Which of these lower bounds are real? 4 electrons in 5 orbitals of the cation [CH2+]CBC

The cation C₃H₈B⁺ (SMILES [CH2+]CBC, with its heavy atoms numbered from the left). Bond lengths in Å: C1–C2 1.39; C2–B 1.72; B–H9 1.17. We keep 4 electrons in 5 localized RHF/cc-pVDZ orbitals, and freeze the other 26. Filled in the mean field: 1 = σ(C1–C2–B), 2 = σ(B–H9). Empty: 3 = π*(C1–C2), 4 = σ*(C2–B), 5 = σ*(B–H9).
H = Σ h_pq E_pq + ½ Σ (pq|rs) (E_pq E_rs − δ_qr E_ps), where E_pq = a†_p↑ a_q↑ + a†_p↓ a_q↓. It is defined by these rounded integrals, in millihartree, with h_pq = h_qp and (pq|rs) = (qp|rs) = (rs|pq). Any others are small, and are set to zero.
h11 = −2129, h22 = −2091, h33 = −1343, h44 = −1337, h55 = −1249, h12 = −107, h13 = −36, h14 = 146, h15 = −41, h23 = −50, h24 = 30, h25 = −78, h34 = 46, h35 = 58, h45 = 117
(11|11) = 563, (11|22) = 330, (11|33) = 447, (11|44) = 505, (11|55) = 337, (22|22) = 631, (22|33) = 290, (22|44) = 353, (22|55) = 598, (33|33) = 514, (33|44) = 382, (33|55) = 283, (44|44) = 526, (44|55) = 369, (55|55) = 616
(12|12) = 15, (13|13) = 87, (14|14) = 104, (15|15) = 13, (23|23) = 18, (24|24) = 20, (25|25) = 138, (34|34) = 44, (35|35) = 8, (45|45) = 20
(11|12) = 8, (11|13) = 29, (11|14) = −3, (11|15) = −7, (11|23) = −17, (11|24) = −32, (11|25) = 63, (11|34) = 2, (11|35) = 11, (11|45) = −8, (22|12) = 11, (22|13) = 4, (22|14) = −76, (22|15) = 29, (22|23) = 62, (22|24) = 19, (22|25) = −38, (22|34) = −34, (22|35) = 9, (22|45) = −1, (33|12) = 20, (33|13) = −65, (33|14) = 30, (33|15) = −1, (33|23) = −28, (33|24) = −23, (33|25) = 34, (33|34) = −12, (33|35) = 14, (33|45) = −14, (44|12) = −6, (44|13) = 72, (44|14) = −16, (44|15) = −10, (44|23) = −2, (44|24) = −20, (44|25) = 75, (44|34) = 15, (44|35) = 11, (44|45) = 8, (55|12) = 5, (55|13) = 15, (55|14) = −84, (55|15) = 24, (55|23) = 57, (55|24) = 19, (55|25) = −49, (55|34) = −35, (55|35) = 6, (55|45) = 5
(12|13) = −21, (12|14) = −14, (12|15) = 10, (12|23) = 2, (12|24) = −9, (12|25) = 10, (12|34) = −14, (12|35) = 6, (12|45) = −11, (13|14) = 4, (13|15) = −10, (13|23) = 8, (13|24) = −4, (13|25) = 15, (13|34) = 34, (13|35) = −5, (13|45) = 8, (14|15) = −9, (14|23) = −22, (14|24) = −11, (14|25) = −25, (14|34) = 53, (14|35) = −9, (14|45) = −7, (15|23) = 7, (15|24) = −6, (15|25) = −7, (15|34) = −7, (15|35) = 4, (15|45) = −13, (23|24) = 4, (23|25) = −5, (23|34) = −8, (23|35) = 3, (23|45) = −1, (24|25) = −7, (24|34) = −6, (24|35) = −4, (24|45) = 15, (25|34) = −10, (25|35) = 22, (25|45) = 9, (34|35) = −8, (34|45) = 1, (35|45) = −4

Several shortcuts offer a lower bound on the lowest singlet level without proving a gap. The aim is to refute each with a trial state, or else to prove it properly. The exact low levels and their states were computed first, by diagonalization. No proof relies on them, but they were used to pose the problem, and help to choose where to start and when to stop. A ket such as |2ud00⟩ is the normalized, spin-adapted configuration with those occupations n1, n2, …, where u and d are single electrons that raise and lower the running spin by ½ (Condon–Shortley phases, creators in orbital order). Numbers are shown rounded, so 0.00 need not be exactly zero, and bounds are rounded outwards. Any number whose inputs aren't all shown comes from unrounded values, and a list of the lowest or largest may stop within a tie.

Setting up
E₁ ≤ E₂ ≤ … are the levels of H on the 50 singlet configurations of 4 electrons.
Measure energies from ⟨22000|H|22000⟩ = 2h11 + 2h22 + (11|11) + (22|22) + 4(11|22) − 2(12|12) = −2·2129 − 2·2091 + 563 + 631 + 4·330 − 2·15 = −5956. The mean field of |22000⟩, F_pq = h_pq + Σ_r n_r [(pq|rr) − ½(pr|rq)], has F11 = −921, F22 = −815, F33 = 26, F44 = 255, F55 = 470, F12 = −88, F34 = −26, F35 = 113 and F45 = 115, with the rest at most 1 in size.
The lowest diagonal energies:
  |22000⟩ at 0
  ⟨2ud00|H|2ud00⟩ = F33 − F22 − (22|33) + 2(23|23) = 26 + 815 − 290 + 2·18 = 587 (σ(B–H9) → π*)
  ⟨u2d00|H|u2d00⟩ = F33 − F11 − (11|33) + 2(13|13) = 26 + 921 − 447 + 2·87 = 674 (σ(C1–C2–B) → π*)
  |2u0d0⟩ at 757, |u20d0⟩ at 879, |2u00d⟩ at 963

A trial state for E₁
Let ψ be the normalized lowest state in a trial space of selected configurations, with the mean μ (an upper bound), the residual r = (H − μ)ψ and the variance σ² = |r|². Select |22000⟩, |20002⟩ and |02020⟩. Their matrix's lower triangle:
  |22000⟩: 0
  |20002⟩: 138, 1701
  |02020⟩: 104, 0, 1629
Then μ = −17.6 and σ² = 14700. Here ψ = 0.99|22000⟩ − 0.08|20002⟩ − 0.06|02020⟩. The trial space holds the lowest configuration and the two that couple to it most. It was picked from eight simple trial spaces, favouring those for which the exact level shows that shortcuts fail. If the first level is E and the second is at least β > μ, then ⟨(H − E)(H − β)⟩ ≥ 0 gives Temple's bound E ≥ μ − σ²/(β − μ), whose last term is the loss.

The shortcuts (none of them proved, with Δ = H_ff − μ)
  (a) Temple's formula with the second Ritz value: β = 1634.6 gives −17.6 − 14700/1652 = −26.5
  (b) Temple's formula with the second diagonal energy: β = 587 gives −17.65 − 14700/604.65 = −42.0
  (c) Weinstein's μ − σ, as some level lies within σ of μ: −17.65 − √14700 = −138.9
  (d) Second order, μ − Σ r²/Δ, as if it overshot: −17.6 − (84²/1375 + 30²/1557 + 29²/1436 + …) = −27.5
  (e) The line through the lowest configuration's and ψ's variance and mean, at zero variance: −17.65·43700/(43700 − 14700) = −26.6

What could they have missed?
A configuration with coupling r that lies Δ higher should lower a state by the gain √(Δ²/4 + r²) − Δ/2. The gains for ψ add up to 9.9, as if its residual lay 14700/9.9 = 1500 above μ, so any β much above 1500 is suspect. But the residual can't warn of a state that ψ barely couples to. Each low configuration, less the gains from those above it:
  |22000⟩: 0 − 27 = −27, with 0.99 in ψ
  |2ud00⟩: 587 − 148 = 439, with r = −3.9
  |u2d00⟩: 674 − 74 = 600, with r = −6.1
  |2u0d0⟩: 757 − 135 = 622, with r = −3.7

To second order, E₁ ≈ −28. So try to prove E₁ > −138.9, which takes a lower bound on E₁.

A lower bound on E₁
The bootstrap bounds an operator from below by writing it, at fixed electron number and spin, as a constant plus spin-summed squares |O|² = O†O of combinations of aa, a†a† or a†a (the P, Q and G conditions). Its certificates are checked exactly but not printed. The bootstrap of H itself gives E₁ ≥ −29. Below, P†_pq creates a normalized singlet pair. In |22000⟩ the squares add up to 29, with 14 from densities, 4 from spin densities, 5 from hole pairs and the rest from electron pairs. That includes 8.7 from 328|E_25 − 0.6E_14 + 0.2E_13 + 0.1E_52 + …|² and 4.0 from 275|P†_11 + 0.5P†_22 + 0.07P†_44 + …|².

Hence E₁ ≥ −29, which is above −42. So (b) and (c) are true.

To second order, E₁ ≈ −27.5. So try to prove E₁ < −26.5, which takes an upper bound on E₁.

Improving the trial state for E₁
Each addition cancels its share of σ², but brings new residuals.
Candidates to add:
  |200ud⟩: r = −0.080·163 − 0.995·9.9 = −23, Δ = 1649, gain 0.32, share 4%
  |uudd0⟩: r = −0.995·31.18 + 0.063·38 = −28.6, Δ = 1436, gain 0.57, share 6%
  |udud0⟩: r = 0.995·26 + 0.063·6 = 26.2, Δ = 1325, gain 0.52, share 5%
  |udu0d⟩: r = −0.995·22 + 0.080·3 = −21.65, Δ = 1342, gain 0.35, share 3%
  |ud020⟩: r = 0.995·15.56 + 0.063·137 = 24.1, Δ = 1543, gain 0.38, share 4%
  |uu0dd⟩: r = 0.995·32.9 − 0.080·43 − 0.063·43 = 26.6, Δ = 1762, gain 0.40, share 5%
  |ud0ud⟩: r = 0.995·31 − 0.080·3 − 0.063·3 = 30.4, Δ = 1557, gain 0.59, share 6%
  |02200⟩ (σ(C1–C2–B)² → π*²): r = 0.995·87 − 0.063·44 = 84, Δ = 1375, gain 5.1, share 48%
  |020ud⟩: r = −0.995·12.7 − 0.063·184 = −24.2, Δ = 1970, gain 0.30, share 4%
This step's goal is to bring the upper bound on E₁ below −27.3. Steps of up to six configurations were tried, but the best of each size falls short of that. Add all but |ud020⟩, |uu0dd⟩ and |020ud⟩, the best six of these for μ. Then μ = −25.06 and σ² = 4350. Choosing by gain gives μ = −24.9, σ² = 4280. Choosing by share gives μ = −24.9, σ² = 4270.
Candidates to add:
  |20200⟩: r = 15.6, Δ = 1728, gain 0.14, share 6%
  |20u0d⟩: r = −20, Δ = 1453, gain 0.28, share 9%
  |20020⟩: r = 20.4, Δ = 1950, gain 0.21, share 10%
  |ud020⟩: r = 20, Δ = 1550, gain 0.26, share 9%
  |uu0dd⟩: r = 22, Δ = 1770, gain 0.27, share 11%
  |ud002⟩: r = 18.4, Δ = 1943, gain 0.17, share 8%
  |02u0d⟩: r = −23.4, Δ = 1749, gain 0.31, share 13%
  |020ud⟩: r = −21, Δ = 1977, gain 0.22, share 10%
This step's goal is to bring the upper bound on E₁ below −26.6. Steps of fewer configurations were tried first, but the best of each size falls short of that. Add all but |20200⟩ and |ud002⟩, the best six of these for μ. Then μ = −26.7 and σ² = 2020.

Hence E₁ ≤ −26.7, which is below −26.6. So (a) and (e) are false.

To second order, E₁ ≈ −27.68. So try to prove E₁ < −27.5, which takes an upper bound on E₁.

Improving the trial state for E₁
The largest |r| are 19 on |ud002⟩, 18 on |00022⟩ and 17 on |20200⟩. Totals above each cut:
  above 10: six configurations, gain 0.78, share 83%
  above 5: 11 configurations, gain 0.90, share 94%
  above 3: 15 configurations, gain 0.93, share 97%
This step's goal is to bring the upper bound on E₁ below −27.6. Of the cuts on |r| that were tried (10 and 5), take the highest that meets the goal. Add all above 5, and then any whose new residuals are above it, which takes the trial space from 15 to 28 configurations. Then μ = −27.67 and σ² = 124.

Hence E₁ ≤ −27.6, which is below −27.5. So (d) is false.

Result
So E₁ lies in [−29, −27.6], a window of 1.4.
  (a) −26.5: false, by at least 1
  (b) −41.96: true, with at least 12 to spare
  (c) −138.9: true, with at least 109 to spare
  (d) −27.5302: false, by at least 0.069
  (e) −26.6: false, by at least 1
Diagonalization gives E₁ = −27.73 and E₂ = 456 (computed). So (b) reached a true bound from a false β.